Building the Kantorovich potential of four electrons on 8 sites of a body-centred cubic lattice

A finite lattice model has four electrons, at most one per site. With coordinates in units of 1/√3, the sites are A (1,1,0), B (1,3,0), C (3,3,0), D (4,0,1), E (0,2,1), F (2,2,1), G (3,1,2), H (4,0,3). The Coulomb pair energy 100/r is rounded to w = 100, 87, 61, 52, 50, 40, 39, 35, 33 at squared distances r² = 1, 4/3, 8/3, 11/3, 4, 19/3, 20/3, 8, 9. The mean occupations are ρ = A 0.6, B 0.4, C 0.4, D 0.7, E 0.4, F 0.4, G 0.5, H 0.6. A plan is a mixture of configurations (lists of occupied sites) with these means, and V is the least mean repulsion of any plan. No quantum state with these occupations has less.

The pair energies are
   B  C  D   E   F   G   H
A 87 61 52 100 100  61  40
B    87 40 100 100  50  33
C       52  52 100  61  40
D           39  61 100  87
E               87  52  35
F                  100  50
G                      100

Given any potential u on the sites, call a configuration's repulsion minus its sum of u its net energy. If c is the lowest of the 70 net energies, averaging gives V ≥ c + Σ u_i ρ_i. Start from the potential of ρ less the one unit of charge nearest the site (its own first), rounded: u = A 190, B 180, C 166, D 180, E 170, F 238, G 222, H 158. The lowest is DEFH, with c = 359 − 180 − 170 − 238 − 158 = −387, so V ≥ −387 + 747.4 = 360.4.

If every lowest configuration has at most k electrons in a set S, but ρ(S) > k, raising u on S by δ gains δ(ρ(S) − k), until a fuller configuration ties. Each step scans many sets for an S with a large gain. It lists the configurations that are lowest, then one that ties with them soonest and its present net energy.
1. S = AC has ρ = 1 but gets none from DEFH. ABDG has 1 there, at 390 − 190 − 180 − 180 − 222 = −382, so δ = 5. Now u = (195, 180, 171, 180, 170, 238, 222, 158), c = −387, V ≥ 365.4.
2. S = ABCEF has ρ = 2.2 but gets 2 from ABDG, CDEG, DEFH. CEFH has 3 there, at 364 − 171 − 170 − 238 − 158 = −373, so δ = 14. Now u = (209, 194, 185, 180, 184, 252, 222, 158), c = −415, V ≥ 368.2.
3. S = ABCDEH has ρ = 3.1 but gets 3 from ABDG, CDEG, CEFH, DEFH. ACEH has 4 there, at 328 − 209 − 185 − 184 − 158 = −408, so δ = 7. Now u = (216, 201, 192, 187, 191, 252, 222, 165), c = −436, V ≥ 368.9.
4. S = ACDFGH has ρ = 3.2 but gets 3 from ABDG, ACEH, CDEG, CEFH, DEFH. ACFH has 4 there, at 391 − 216 − 192 − 252 − 165 = −434, so δ = 2. Now u = (218, 201, 194, 189, 191, 254, 224, 167), c = −442, V ≥ 369.3.
5. S = GH has ρ = 1.1 but gets 1 from ABDG, ACEH, ACFH, CDEG, CEFH, DEFH. ACGH has 2 there, at 363 − 218 − 194 − 224 − 167 = −440, so δ = 2. Now u = (218, 201, 194, 189, 191, 254, 226, 169), c = −444, V ≥ 369.5.
6. S = BCDH has ρ = 2.1 but gets 2 from ABDG, ACEH, ACFH, ACGH, CDEG, CEFH, DEFH. BDFH has 3 there, at 371 − 201 − 189 − 254 − 169 = −442, so δ = 2. Now u = (218, 203, 196, 191, 191, 254, 226, 171), c = −448, V ≥ 369.7.

The lowest configurations can now be mixed into ρ, and such a plan attains the bound:
probability | configuration | repulsion | sum of u
0.3 | ABDG | 87 + 52 + 61 + 40 + 50 + 100 = 390 | 838
0.2 | DEFH | 39 + 61 + 87 + 87 + 35 + 50 = 359 | 807
0.1 | ACEH | 61 + 100 + 40 + 52 + 40 + 35 = 328 | 776
0.1 | ACFH | 61 + 100 + 40 + 100 + 40 + 50 = 391 | 839
0.1 | ACGH | 61 + 61 + 40 + 61 + 40 + 100 = 363 | 811
0.1 | BDFH | 40 + 100 + 33 + 61 + 87 + 50 = 371 | 819
0.1 | CDEG | 52 + 52 + 61 + 39 + 100 + 52 = 356 | 804
Hence V = 0.3·390 + 0.2·359 + 0.1·328 + 0.1·391 + 0.1·363 + 0.1·371 + 0.1·356 = 369.7, which is 98.34 below the mean field, Σ_{i<j} w_ij ρ_i ρ_j = 468.04. Relative to that 98.34, the gap was 9.5% initially, 4.4% after step 1, 0.81% after step 3 and 0.20% after step 5.

Other starting points would have given:
trial potential | u, rounded | lowest | V ≥ | gap
zero | 0, 0, 0, 0, 0, 0, 0, 0 | CDEH | 305 | 66%
the Hartree potential Σ_{j≠i} w_ij ρ_j | 230, 240, 223, 210, 230, 298, 272, 198 | CEFH | 351.2 | 19%
the Fermi–Amaldi potential, 3/4 of Σ_{j≠i} w_ij ρ_j | 173, 180, 167, 158, 172, 223, 204, 149 | CEGH | 350.6 | 19%